The 6fπ level of MgH¹²⁺ at R = 5 bohr

An electron in ℝ³ has H = −½Δ − 12/r_A − 1/r_B in atomic units, with A and B fixed 5 apart. In ξ = (r_A+r_B)/5 and η = (r_B−r_A)/5, 6fπ has axial angular momentum m = 1, 2 nodes in ξ and 2 nodes in η. We enclose the 6fπ eigenvalue E.

Bounds are rounded outwards (lower ones down, upper ones up). Gaps and percentages come from the printed numbers, unless stated otherwise.

At R = 0 the level is the 6f state of charge 13, at −169/72. 4pπ, 5dπ and 6fπ never cross, so at large R they end at −9/2 (n = 4 on A), −72/25 (n = 5 on A) and −2 (n = 6 on A), 6fπ with parabolic numbers n₁ = 2, n₂ = 2. The multipole series −2 − 1/R + 35/(8R³) estimates −2.165, without proof.

With E = −(2/25)p², 2r_Ar_B(H−E) splits into
X = −∂(ξ²−1)∂ + 1/(ξ²−1) + p²(ξ²−1) − 65ξ on ξ > 1 and Y = −∂(1−η²)∂ + 1/(1−η²) + p²(1−η²) − 55η on |η| < 1.
Let α be X's third eigenvalue, and β Y's third. Both grow with p, and they cancel at the p of 6fπ. So any p and λ with α ≥ λ ≥ −β prove E ≥ −(2/25)p², and the reverse inequalities prove the reverse.

For a lower bound take p = 5.25 and λ = −21, and put ν = 65/2p = 130/21 and x = 10.5(ξ−1). Expand in Laguerre functions, f = √x e^(−x/2) Σ cₖLₖ⁽¹⁾(x), whose squared norms go as the binomials C(k+1,1). X is the diagonal 21(k+1) − ν(ν−1) − 65, plus D†D with D = x d/dx + x/2 − 109/21, minus 5.25/(x+21). D†D is a sum of squares that link neighbouring k. The last term is −1/4 plus more squares, since f²x/(x+21) is the minimum of (f−d)² + xd²/21 over a second series d with coefficients dₖ. Dropping the squares that reach k ≥ 4 can only lower X + 21. It leaves a diagonal tail ≥ 28.6 and this form, exact in the proof and rounded here:
−55.38c₀² − 68.76c₁² − 40.14c₂² + 30.47c₃² + (4.690c₀ + 2c₁)² + 2(3.690c₁ + 3c₂)² + 3(2.690c₂ + 4c₃)² + 0.25(c₀ − d₀)² + 0.5(c₁ − d₁)² + 0.75(c₂ − d₂)² + (c₃ − d₃)² + 0.02381(d₀ − d₁)² + 0.07143(d₁ − d₂)² + 0.1429(d₂ − d₃)².
Gaussian elimination, here and below on the exact form, gives the pivots 0.274 (d₀), −33.4 (c₀), 0.593 (d₁), −34.8 (c₁), 0.956 (d₂), 13.8 (c₂), 1.12 (d₃), 3.21 (c₃). Each negative one counts an eigenvalue under λ, and with 2 negative pivots, α ≥ −21.

On series Σ (2l+1)uₗPₗ⁽¹⁾(η) of associated Legendre functions, Y − 21 has the form Σ C(l+1,2)[(2l+1)(l²+l−76)uₗ² + 55(l+2)(uₗ−uₗ₊₁)² + 27.5625(l+2)(l+3)(uₗ−uₗ₊₂)²/(2l+3)]. Dropping the squares that reach l ≥ 11 leaves a tail ≥ 56 and this symmetric 10×10 band matrix:
l | diagonal | to l+1 | to l+2 | pivot
1 | 9.15 | −165 | −66.15 | 9.15
2 | 11.25 | −660 | −236.3 | −2964
3 | 239.4 | −1650 | −551.3 | 919
4 | 1199 | −3300 | −1052 | −1237
5 | 3817 | −5775 | −1781 | 17747
6 | 9564 | −9240 | −2778 | 10185
7 | 20567 | −13860 | −4086 | 11600
8 | 39735 | −19800 | −5745 | 15675
9 | 63081 | −27225 | – | 19863
10 | 72240 | – | – | 2683
With 2 negative pivots, β ≥ 21 and E ≥ −(2/25)(5.25)² ≥ −2.205.

For an upper bound keep every square, but set the coefficients with k ≥ 4 or l ≥ 11 to zero, which can only raise α and β. At p = 5.2, λ = −21.4 and ν = 25/4, X + 21.4 gives
−55.86c₀² − 70.13c₁² − 42.79c₂² + 26.15c₃² + (4.75c₀ + 2c₁)² + 2(3.75c₁ + 3c₂)² + 3(2.75c₂ + 4c₃)² + 4(1.75c₃)² + 0.25(c₀ − d₀)² + 0.5(c₁ − d₁)² + 0.75(c₂ − d₂)² + (c₃ − d₃)² + 0.02404(d₀ − d₁)² + 0.07212(d₁ − d₂)² + 0.1442(d₂ − d₃)² + 0.2404d₃²,
with pivots 0.274 (d₀), −33.3 (c₀), 0.594 (d₁), −35.2 (c₁), 0.958 (d₂), 12.4 (c₂), 1.36 (d₃), −0.952 (c₃), so α < −21.4. Y − 21.4 gives Σ C(l+1,2)[(2l+1)(l²+l−76.4)uₗ² + 55(l+2)(uₗ−uₗ₊₁)² + 27.04(l+2)(l+3)(uₗ−uₗ₊₂)²/(2l+3)]:
l | diagonal | to l+1 | to l+2 | pivot
1 | 6.696 | −165 | −64.90 | 6.70
2 | 0.7714 | −660 | −231.8 | −4065
3 | 210.9 | −1650 | −540.8 | 837
4 | 1138 | −3300 | −1032 | −1612
5 | 3707 | −5775 | −1747 | 14735
6 | 9382 | −9240 | −2726 | 9419
7 | 20287 | −13860 | −4008 | 10297
8 | 39329 | −19800 | −5636 | 11657
9 | 70310 | −27225 | – | 9520
10 | 118056 | – | – | −52130
With 3 negative pivots, β < 21.4 and E < −2.163.

Keeping N Laguerre and L Legendre terms, and tuning p, gives these bounds on E. The spreads are the distances between the two bounds on α, and on β, at the true p.
N | L | α spread | β spread | lower | upper | gap/(−E) | time
0 | 0 | – | – | −7.50 | none | – | 5 ms
4 | 4 | 0.4 | 61 | −4.17 | −1.44 | 125% | 10 ms
4 | 6 | 0.4 | 30 | −3.23 | −1.89 | 62% | 8 ms
4 | 8 | 0.4 | 7 | −2.37 | −2.12 | 11% | 8 ms
4 | 10 | 0.4 | 0.6 | −2.200 | −2.167 | 1.5% | 9 ms
5 | 12 | 0.002 | 0.01 | −2.17573 | −2.17534 | 0.018% | 10 ms
6 | 14 | 7×10⁻⁷ | 7×10⁻⁵ | −2.1754000 | −2.1753976 | 0.00011% | 10 ms
6 | 16 | 7×10⁻⁷ | 2×10⁻⁷ | −2.175397866 | −2.175397836 | 1.4×10⁻⁶% | 10 ms
The first row, with no squares, solves 12p + 32.5/p − 1056.25/p² = 108.25. With long cuts but one whole group of squares omitted, the bound is −3.95 without 55(1−η) (82% too low), −3.10 without p²(1−η²) (43% too low), −2.57 without D†D (18% too low) and −2.1771 without the differences of the dₖ (0.078% too low). The estimate −2.165 was 0.48% too high.

Uncertified, the eigenfunctions of X and Y for 6fπ have ⟨ξ⟩ = 1.614, ⟨ξ²⟩ = 2.865, ⟨η⟩ = 0.500 and ⟨η²⟩ = 0.350. So ⟨1/r_A⟩ = (2/5)(1.614 + 0.500)/(2.865 − 0.350) = 0.336, ⟨1/r_B⟩ = (2/5)(1.614 − 0.500)/(2.865 − 0.350) = 0.177. Their unrounded values give ⟨−½Δ⟩ = 2.04 and, by the virial theorem, dE/dR = 0.028.

Going through the components of 6f, cuts that reach a gap of 0.01% before rounding give:
level | ξ, η nodes | p | N | L | E
6fσ | 2, 3 | 5.2 | 6 | 14 | [−2.1995, −2.1993]
6fπ | 2, 2 | 5.2 | 5 | 13 | [−2.1755, −2.1753]
6fδ | 2, 1 | 5.2 | 5 | 11 | [−2.1578, −2.1576]
6fφ | 2, 0 | 5.2 | 5 | 9 | [−2.1443, −2.1440]
This proves 6fσ < 6fπ < 6fδ < 6fφ.